Density-matrix conditions for a seven-site cluster with 13 bonds in the Hubbard model

The seven sites have one orbital each, and the 13 bonds are 1–2–…–7, 1–7, 2–5, 3–5, 3–6, 3–7, 4–7 and 5–7. The Hamiltonian is H = −t Σ hᵢⱼ + U Σ nᵢ↑nᵢ↓, where hᵢⱼ = Σσ (c†ᵢσ cⱼσ + h.c.) hops along a bond. Here t = −1 and U = 4, so energies are in units of |t|.

We bound E₀, the lowest energy of this finite lattice model with five electrons and any spin, by minimizing ⟨H⟩ under conditions that every two-electron density matrix obeys. The dual solutions are verified in interval arithmetic.

Bounds are rounded outwards (lower ones down, upper ones up). Gaps, gains and their percentages come from the printed numbers.

The one-electron levels are −2.234, −1.767, −1, 0, 0.153, 0.825 and 4.023, so five free electrons leave an open shell, with one in the orbital at −1. The best determinant found gives E₀ ≤ −6.155 and a Lanczos vector of spin 1/2 over 735 determinants gives E₀ ≤ −6.933, a correlation energy of 0.778.

Averaged over spin rotations and the four permutations of the sites that preserve H, the one- and two-electron density matrices have 287 distinct entries, which fix ⟨H⟩ and are tied by ⟨Σnᵢ⟩ = 5 and ⟨c†c(Σnᵢ − 5)⟩ = 0. Condition D asks for ⟨A†A⟩ ≥ 0 for every combination A of products cc, which gives blocks of 28 singlet and 21 triplet pairs. Alone, it lets all 10 electron pairs take the ground state of two electrons with the one-body terms divided by 4. That energy is at least −0.9798 for a singlet and −1.0003 for a triplet, so E₀ ≥ 10×(−1.0003) = −10.0030. This puts 2.50 electrons in one orbital.

Q does the same for c†c†, and G for c†c less a constant, with 49 charge and 49 spin operators. T1 and T2 ask for ⟨A†A + AA†⟩ ≥ 0 with A made of ccc or of c†cc, in which three-electron terms cancel; T2 has 343 spin-½ and 147 spin-3/2 operators. Symmetry splits the blocks further.

conditions | largest block | seconds | E₀ ≥ | gap/correlation energy
DQ | 17 | 0.09 | −7.794 | 111%
DG | 27 | 0.2 | −7.150 | 28%
DQG | 27 | 0.2 | −7.125 | 25%
DQG + T1 | 50 | 0.4 | −7.048 | 15%
DQG + T2 terms within a bond | 44 | 0.3 | −7.124 | 25%
DQG + T2 terms on any two sites | 71 | 0.4 | −7.085 | 20%
DQG + T1 + T2 | 155 | 2.2 | −6.970 | 4.8%
DQG at Sᶻ = ½, without the spin average | 53 | 0.9 | −7.034 | 13%

The optima found violate the missing conditions by these lowest eigenvalues, for A with a unit vector of coefficients over distinct products of spin orbitals.

optimum | Q (singlet, triplet) | G (charge, spin) | T1 (spin ½, 3/2) | T2 (spin ½, 3/2)
D | −1.5, −0.25 | −3.8, −0.42 | −1.5, −0.25 | −3.8, −0.42
DQ | imposed | −0.13, −0.22 | −0.097, −0.051 | −0.24, −0.24
DG | −0.038, ≥ 0 | imposed | −0.052, −0.020 | −0.080, −0.038
DQG | imposed | imposed | −0.030, −0.018 | −0.049, −0.031
DQG + T1 | imposed | imposed | imposed | −0.020, −0.019

A most violated T2 operator at the DQG optimum has 1%, 69% and 30% of its weight on one, two and three sites. Of the 0.155 that T1 and T2 gain together, T1 alone brings 50% and T2 within bonds 1%. Taking one block out of DQG lowers its unrounded bound by 0.545 for D's singlets, 0.206 for G's spin block, 0.029 for G's charge block, 0.025 for Q's singlets and 0.023 for D's triplets, and by under 0.001 for Q's triplets. Some of the uncertified optimal moments compare with the symmetry-averaged trial state's as follows.

moment | DQ | DQG | all five | trial state
⟨n₁⟩ | 0.658 | 0.646 | 0.630 | 0.630
⟨n₂⟩ | 0.667 | 0.648 | 0.639 | 0.636
⟨n₃⟩ | 0.791 | 0.805 | 0.820 | 0.821
⟨n₄⟩ | 0.667 | 0.669 | 0.668 | 0.669
⟨n₇⟩ | 0.759 | 0.758 | 0.755 | 0.755
⟨n₁↑n₁↓⟩ | 0.011 | 0.030 | 0.034 | 0.037
⟨n₂↑n₂↓⟩ | 0.013 | 0.033 | 0.041 | 0.043
⟨n₃↑n₃↓⟩ | 0.018 | 0.033 | 0.045 | 0.048
⟨n₄↑n₄↓⟩ | 0.010 | 0.021 | 0.025 | 0.027
⟨n₇↑n₇↓⟩ | 0.029 | 0.060 | 0.066 | 0.069
⟨h₁₂⟩ | −0.991 | −0.976 | −0.983 | −0.989
⟨h₁₇⟩ | −1.163 | −1.114 | −1.117 | −1.130
⟨h₂₃⟩ | −0.764 | −0.733 | −0.730 | −0.731
⟨h₃₄⟩ | −0.611 | −0.588 | −0.575 | −0.575
⟨h₃₅⟩ | −0.220 | −0.257 | −0.344 | −0.358
⟨S₁·S₂⟩ | −0.233 | −0.127 | −0.124 | −0.126
⟨S₁·S₇⟩ | −0.355 | −0.234 | −0.219 | −0.224
⟨S₂·S₃⟩ | −0.176 | −0.120 | −0.112 | −0.109
⟨S₃·S₄⟩ | −0.091 | −0.058 | −0.054 | −0.051
natural occupation 2 | 1.897 | 1.806 | 1.797 | 1.806
natural occupation 3 | 0.902 | 0.933 | 0.992 | 1.000
natural occupation 4 | 0.103 | 0.168 | 0.157 | 0.151

As U varies, the first three rungs give these lower bounds.

U | best determinant | trial spin | E₀ ≤ | DQ | DG | DQG | last gap/correlation energy
−4 | −13.361 | 1/2 | −13.780 | −41.902 | −14.968 | −14.949 | 279%
1 | −8.205 | 1/2 | −8.278 | −8.433 | −8.300 | −8.298 | 27%
2 | −7.436 | 1/2 | −7.711 | −8.120 | −7.786 | −7.777 | 24%
4 | −6.155 | 1/2 | −6.933 | −7.794 | −7.150 | −7.125 | 25%
8 | −5.285 | 1/2 | −6.159 | −7.540 | −6.632 | −6.589 | 49%
16 | −4.980 | 1/2 | −5.617 | −7.381 | −6.345 | −6.294 | 106%